A ground-state mean from energy bounds: the XXZ model on an open chain of three sites

Each site has a spin ½ with Pauli matrices X, Y, Z, and a string is a product of these. Enclose ⟨O⟩ in any ground state, for
  (a) H = X₁X₂ + Y₁Y₂ + X₂X₃ + Y₂Y₃ + Z₁Z₂ + Z₂Z₃
    O = −Y₁Y₂ − Y₂Y₃
  (b) H = 3X₁X₂ + 3Y₁Y₂ + 3X₂X₃ + 3Y₂Y₃ + Z₁Z₂ + Z₂Z₃
    O = −X₁X₂ − X₂X₃
  (c) H = −X₁X₂ − Y₁Y₂ − X₂X₃ − Y₂Y₃ + Z₁Z₂ + Z₂Z₃
    O = −Z₁Z₂ − Z₂Z₃
  (d) H = −X₁X₂ − Y₁Y₂ − X₂X₃ − Y₂Y₃ + 2Z₁Z₂ + 2Z₂Z₃
    O = −Z₁Z₂ − Z₂Z₃

Bounds are rounded outwards (lower ones down, upper ones up). Percentages come from the rounded numbers as printed.

(a) For an upper bound, take the state (unnormalized, with Z = 1 on ↑):
  |↑↓↓⟩ − 2|↓↑↓⟩ + |↓↓↑⟩ on sites 1, 2 and 3, with ⟨X₁X₂⟩ = ⟨Y₁Y₂⟩ = ⟨Z₁Z₂⟩ = ⟨X₂X₃⟩ = ⟨Y₂Y₃⟩ = ⟨Z₂Z₃⟩ = −2/3
This gives ⟨H⟩ = −2/3 − 2/3 − 2/3 − 2/3 − 2/3 − 2/3 = −4.

If K = H + λO has ⟨K⟩ ≥ L in every state, then in a ground state λ⟨O⟩ is at least L minus the trial energy.

For λ = 1, K = X₁X₂ + X₂X₃ + Z₁Z₂ + Z₂Z₃. On any set of mutually anticommuting strings P, Σ⟨P⟩² ≤ 1, because the operator Σ⟨P⟩P has the mean Σ⟨P⟩² and squares to that same number. These inequalities can be added with weights. The weighted sets
  1 × {X₂X₃, Z₁Z₂}
  1 × {X₁X₂, Z₂Z₃}
add up to ⟨X₁X₂⟩² + ⟨X₂X₃⟩² + ⟨Z₁Z₂⟩² + ⟨Z₂Z₃⟩² ≤ 2. By Cauchy–Schwarz, with each squared coupling divided by its coefficient in that sum,
  ⟨K⟩² ≤ 2·(1 + 1 + 1 + 1) = 8,
so ⟨O⟩ ≥ (−√8 + 4) ≥ 1.171.

For λ = −3/2, K = X₁X₂ + (5/2)Y₁Y₂ + X₂X₃ + (5/2)Y₂Y₃ + Z₁Z₂ + Z₂Z₃. The weighted sets
  1 × {Y₁Y₂, X₂X₃}
  1 × {Y₁Y₂, Z₂Z₃}
  1 × {X₁X₂, Y₂Y₃}
  1 × {Y₂Y₃, Z₁Z₂}
add up to ⟨X₁X₂⟩² + 2⟨Y₁Y₂⟩² + ⟨X₂X₃⟩² + 2⟨Y₂Y₃⟩² + ⟨Z₁Z₂⟩² + ⟨Z₂Z₃⟩² ≤ 4. By Cauchy–Schwarz,
  ⟨K⟩² ≤ 4·(1 + (25/4)/2 + 1 + (25/4)/2 + 1 + 1) = 41,
so ⟨O⟩ ≤ (√41 − 4)/(3/2) ≤ 1.603.

Hence 1.171 ≤ ⟨O⟩ ≤ 1.603, which is 11% of [−2, 2]. Numerically (uncertified) ⟨O⟩ ≈ 1.333.

(b) For an upper bound, take the state:
  2|↑↓↓⟩ − 3|↓↑↓⟩ + 2|↓↓↑⟩ on sites 1, 2 and 3, with ⟨X₁X₂⟩ = ⟨Y₁Y₂⟩ = ⟨X₂X₃⟩ = ⟨Y₂Y₃⟩ = −12/17, ⟨Z₁Z₂⟩ = ⟨Z₂Z₃⟩ = −9/17
This gives ⟨H⟩ = 3·(−12/17) + 3·(−12/17) + 3·(−12/17) + 3·(−12/17) − 9/17 − 9/17 = −162/17 ≤ −9.5294.

For λ = 2, K = X₁X₂ + 3Y₁Y₂ + X₂X₃ + 3Y₂Y₃ + Z₁Z₂ + Z₂Z₃. The weighted sets
  1 × {Y₁Y₂, X₂X₃}
  1 × {Y₁Y₂, Z₂Z₃}
  1 × {X₁X₂, Y₂Y₃}
  1 × {Y₂Y₃, Z₁Z₂}
add up to ⟨X₁X₂⟩² + 2⟨Y₁Y₂⟩² + ⟨X₂X₃⟩² + 2⟨Y₂Y₃⟩² + ⟨Z₁Z₂⟩² + ⟨Z₂Z₃⟩² ≤ 4. By Cauchy–Schwarz,
  ⟨K⟩² ≤ 4·(1 + 9/2 + 1 + 9/2 + 1 + 1) = 52,
so ⟨O⟩ ≥ (−√52 + 9.5294)/2 ≥ 1.159.

For λ = −3, K = 6X₁X₂ + 3Y₁Y₂ + 6X₂X₃ + 3Y₂Y₃ + Z₁Z₂ + Z₂Z₃. The weighted sets
  3 × {Y₁Y₂, X₂X₃}
  1 × {X₂X₃, Z₁Z₂}
  1 × {X₁X₂, Z₂Z₃}
  3 × {X₁X₂, Y₂Y₃}
add up to 4⟨X₁X₂⟩² + 3⟨Y₁Y₂⟩² + 4⟨X₂X₃⟩² + 3⟨Y₂Y₃⟩² + ⟨Z₁Z₂⟩² + ⟨Z₂Z₃⟩² ≤ 8. By Cauchy–Schwarz,
  ⟨K⟩² ≤ 8·(36/4 + 9/3 + 36/4 + 9/3 + 1 + 1) = 208,
so ⟨O⟩ ≤ (√208 − 9.5294)/3 ≤ 1.631.

Hence 1.159 ≤ ⟨O⟩ ≤ 1.631, which is 12% of [−2, 2]. Numerically ⟨O⟩ ≈ 1.404.

(c) For an upper bound, take the state:
  2|↑↑↓⟩ + 4|↑↓↑⟩ − |↑↓↓⟩ + 2|↓↑↑⟩ − 2|↓↑↓⟩ − |↓↓↑⟩ on sites 1, 2 and 3, with ⟨X₁X₂⟩ = ⟨Y₁Y₂⟩ = ⟨X₂X₃⟩ = ⟨Y₂Y₃⟩ = 2/3, ⟨Z₁Z₂⟩ = ⟨Z₂Z₃⟩ = −2/3
This gives ⟨H⟩ = −2/3 − 2/3 − 2/3 − 2/3 − 2/3 − 2/3 = −4.

For λ = 1, K = −X₁X₂ − Y₁Y₂ − X₂X₃ − Y₂Y₃. The weighted sets
  1 × {Y₁Y₂, X₂X₃}
  1 × {X₁X₂, Y₂Y₃}
add up to ⟨X₁X₂⟩² + ⟨Y₁Y₂⟩² + ⟨X₂X₃⟩² + ⟨Y₂Y₃⟩² ≤ 2. By Cauchy–Schwarz,
  ⟨K⟩² ≤ 2·(1 + 1 + 1 + 1) = 8,
so ⟨O⟩ ≥ (−√8 + 4) ≥ 1.171.

For λ = −3/2, K = −X₁X₂ − Y₁Y₂ − X₂X₃ − Y₂Y₃ + (5/2)Z₁Z₂ + (5/2)Z₂Z₃. The weighted sets
  1 × {X₂X₃, Z₁Z₂}
  1 × {X₁X₂, Z₂Z₃}
  1 × {Y₁Y₂, Z₂Z₃}
  1 × {Y₂Y₃, Z₁Z₂}
add up to ⟨X₁X₂⟩² + ⟨Y₁Y₂⟩² + ⟨X₂X₃⟩² + ⟨Y₂Y₃⟩² + 2⟨Z₁Z₂⟩² + 2⟨Z₂Z₃⟩² ≤ 4. By Cauchy–Schwarz,
  ⟨K⟩² ≤ 4·(1 + 1 + 1 + 1 + (25/4)/2 + (25/4)/2) = 41,
so ⟨O⟩ ≤ (√41 − 4)/(3/2) ≤ 1.603.

Hence 1.171 ≤ ⟨O⟩ ≤ 1.603, which is 11% of [−2, 2]. Numerically ⟨O⟩ ≈ 1.333.

(d) For an upper bound, take the state:
  |↑↑↓⟩ + 3|↑↓↑⟩ + |↑↓↓⟩ + |↓↑↑⟩ + 3|↓↑↓⟩ + |↓↓↑⟩ on sites 1, 2 and 3, with ⟨X₁X₂⟩ = ⟨Y₁Y₂⟩ = ⟨X₂X₃⟩ = ⟨Y₂Y₃⟩ = 6/11, ⟨Z₁Z₂⟩ = ⟨Z₂Z₃⟩ = −9/11
This gives ⟨H⟩ = −6/11 − 6/11 − 6/11 − 6/11 + 2·(−9/11) + 2·(−9/11) = −60/11 ≤ −5.4545.

For λ = 2, K = −X₁X₂ − Y₁Y₂ − X₂X₃ − Y₂Y₃. The weighted sets
  1 × {Y₁Y₂, X₂X₃}
  1 × {X₁X₂, Y₂Y₃}
add up to ⟨X₁X₂⟩² + ⟨Y₁Y₂⟩² + ⟨X₂X₃⟩² + ⟨Y₂Y₃⟩² ≤ 2. By Cauchy–Schwarz,
  ⟨K⟩² ≤ 2·(1 + 1 + 1 + 1) = 8,
so ⟨O⟩ ≥ (−√8 + 60/11)/2 ≥ 1.313.

For λ = −3/2, K = −X₁X₂ − Y₁Y₂ − X₂X₃ − Y₂Y₃ + (7/2)Z₁Z₂ + (7/2)Z₂Z₃. The weighted sets
  1 × {X₂X₃, Z₁Z₂}
  1 × {X₁X₂, Z₂Z₃}
  1 × {Y₁Y₂, Z₂Z₃}
  1 × {Y₂Y₃, Z₁Z₂}
add up to ⟨X₁X₂⟩² + ⟨Y₁Y₂⟩² + ⟨X₂X₃⟩² + ⟨Y₂Y₃⟩² + 2⟨Z₁Z₂⟩² + 2⟨Z₂Z₃⟩² ≤ 4. By Cauchy–Schwarz,
  ⟨K⟩² ≤ 4·(1 + 1 + 1 + 1 + (49/4)/2 + (49/4)/2) = 65,
so ⟨O⟩ ≤ (√65 − 60/11)/(3/2) ≤ 1.739.

Hence 1.313 ≤ ⟨O⟩ ≤ 1.739, which is 11% of [−2, 2]. Numerically ⟨O⟩ ≈ 1.577.